The Hartree–Fock weight in juglone, from energy moments

Juglone, C₁₀H₆O₃, has the SMILES O=C1C=CC(=O)c2c(O)cccc12, whose order numbers its heavy atoms. It is held planar, with these (y, z) in Å: O1 (−1.76, 2.61), C2 (−0.74, 1.93), C3 (0.59, 2.59), C4 (1.74, 1.88), C5 (1.74, 0.41), O6 (2.82, −0.20), C7 (0.45, −0.29), C8 (0.41, −1.71), O9 (1.51, −2.46), C10 (−0.84, −2.36), C11 (−2.02, −1.62), C12 (−1.99, −0.22), C13 (−0.77, 0.44), H on O9 (2.29, −1.83). The other hydrogens lie on the outer bisectors, with C–H = 1.09 Å. Ĥ is the Coulomb Hamiltonian of 8 of its 14 valence π electrons (82 electrons in all are frozen) in 8 orbitals: π₄² π₅² π₆² π₇² of Hartree–Fock (RHF) in 6-31G, and the lowest 4 of the 6 virtual π combinations closest to the STO-3G space. Its rounded integrals define a finite-basis problem, not the continuum one. Energies are in mEh, with totals counted from E(RHF) = −606.511 Eh. The Fock levels are π₄ −496 (18% each on C12 and O9), π₅ −415 (37% on C4), π₆ −377 (26% each on C11 and C7), π₇ −337 (27% on C12), π₈ 48, π₉ 171 (25% on C8), π₁₀ 192 (19% on C3) and π₁₁ 270 (21% on C5). Percentages are uncertified weights of orbitals on atoms and, below, of vectors in excitations i → a of the RHF determinant (only the largest are listed).

ψ is the lowest of 1764 ¹A′ states (in Cs), with energy E₀. Bound w = |⟨Φ|ψ⟩|², for the RHF determinant Φ, from its Lanczos coefficients a_k (diagonal) and b_k, which encode its energy moments, and a sharp floor under the second level. Bounds are rounded outwards. Widths are taken from the printed bounds; other table entries, intermediate steps and diagnostics use unrounded values.

As exceptions, (V/D)², the share of the variance and the share of the slack come from the printed numbers.

The second ¹A′ level (80% π₇ → π₈), rounded down, is β = 160. A verified Cholesky factorization of Ĥ − β plus a rank-one term proves that only ψ lies below it (this step needs the whole matrix, and is not timed below). So w is Φ's whole weight below 160. These are the heaviest excitations in ψ, each with the norm V and mean energy D of its part of ĤΦ, and the first-order weight (V/D)² (all uncertified):
excitation | coupling V | energy D | (V/D)² | weight in ψ
π₅² → π₈² | 53 | 610 | 0.0075 | 0.0092
π₅² → π₈ π₁₀ | 49 | 805 | 0.0037 | 0.0068
π₇² → π₉² | 48 | 638 | 0.0057 | 0.0054
π₆ π₇ → π₉ π₁₀ | 52 | 756 | 0.0047 | 0.0046
π₆² → π₁₀² | 50 | 778 | 0.0041 | 0.0042

Their V² make up 36% of the variance, b₁² = 188.37². With a₁ = 0, Cantelli's inequality gives w ≥ 160²/(160² + 188.37²) ≈ 0.419. Next, a₂ = 800.04, so the Ritz values are 400.02 ∓ √(400.02² + 188.37²) = −42.13 and 842.17. As E₀ is below the first, averaging (Ĥ − 842.17)² in Φ gives w ≤ (188.37² + 842.17²)/884.30² ≈ 0.953 (Gauss). For the other side, the pivots of the Lanczos matrix minus β start from d₁ = −160, with d₂ = 800.04 − 160 + 188.37²/160 = 861.8. Closing the chain with a* = β + b₂²/d₂ = 160 + 334.88²/861.8 = 290.1 makes β an eigenvalue, with the levels −64.7, 160 and 994.8 (Gauss–Radau) and the lowest eigenvector (1, −0.3433, 0.3241). No spectrum with these moments has less weight below β (Chebyshev–Markov–Stieltjes), so w ≥ 1/(1 + 0.3433² + 0.3241²) ≈ 0.817.

Repeating this for 8 steps (15 ms to find a_k and b_k), the lowest levels also enclose E₀ (Lehmann, Ritz). The last column uses the uncertified w = 0.93129:
k | a_k | b_k | d_k | a* | E₀ ≥ | E₀ ≤ | w ≥ | w ≤ | width/(1 − w)
1 | 0 | 188 | −160 | −62 | −221.8 | 0 | 0.419 | 1 | 8.5
2 | 800 | 335 | 862 | 290 | −64.7 | −42.1 | 0.817 | 0.953 | 2.0
3 | 1210 | 530 | 920 | 466 | −51.1 | −46.8 | 0.903 | 0.938 | 0.51
4 | 1448 | 641 | 983 | 579 | −48.8 | −47.7 | 0.9233 | 0.9334 | 0.15
5 | 1743 | 735 | 1164 | 624 | −48.22 | −47.96 | 0.9290 | 0.9321 | 0.045
6 | 1777 | 823 | 1154 | 747 | −48.093 | −48.018 | 0.93059 | 0.93158 | 0.014
7 | 1877 | 885 | 1130 | 852 | −48.060 | −48.034 | 0.93103 | 0.93141 | 0.0055
8 | 2062 | 901 | 1210 | 830 | −48.0488 | −48.0406 | 0.93120 | 0.93134 | 0.0020

At k = 3, 81% of the slack is in the lower bound, whose spectrum puts 0.048 at 160. The true second level has 5.6×10⁻⁵, and the heaviest excited levels have 0.0049 at 348 (29% π₅ π₆ → π₈²), 0.0039 at 452 (26% π₆² → π₈²) and 0.0041 at 490 (13% π₇² → π₈ π₉), uncertified. Lowering β to 56 or −6 would leave w ≥ 0.833 or 0.551. Knowing E₀ = −48.04 would give Eckart's w ≥ 160/208.04 ≈ 0.769, and Gordon's w ≤ 1/(1 + (48.04/188.37)²) ≈ 0.939, and then [0.913, 0.933] at k = 2, [0.9277, 0.9317] at k = 3 and [0.93048, 0.93141] at k = 4.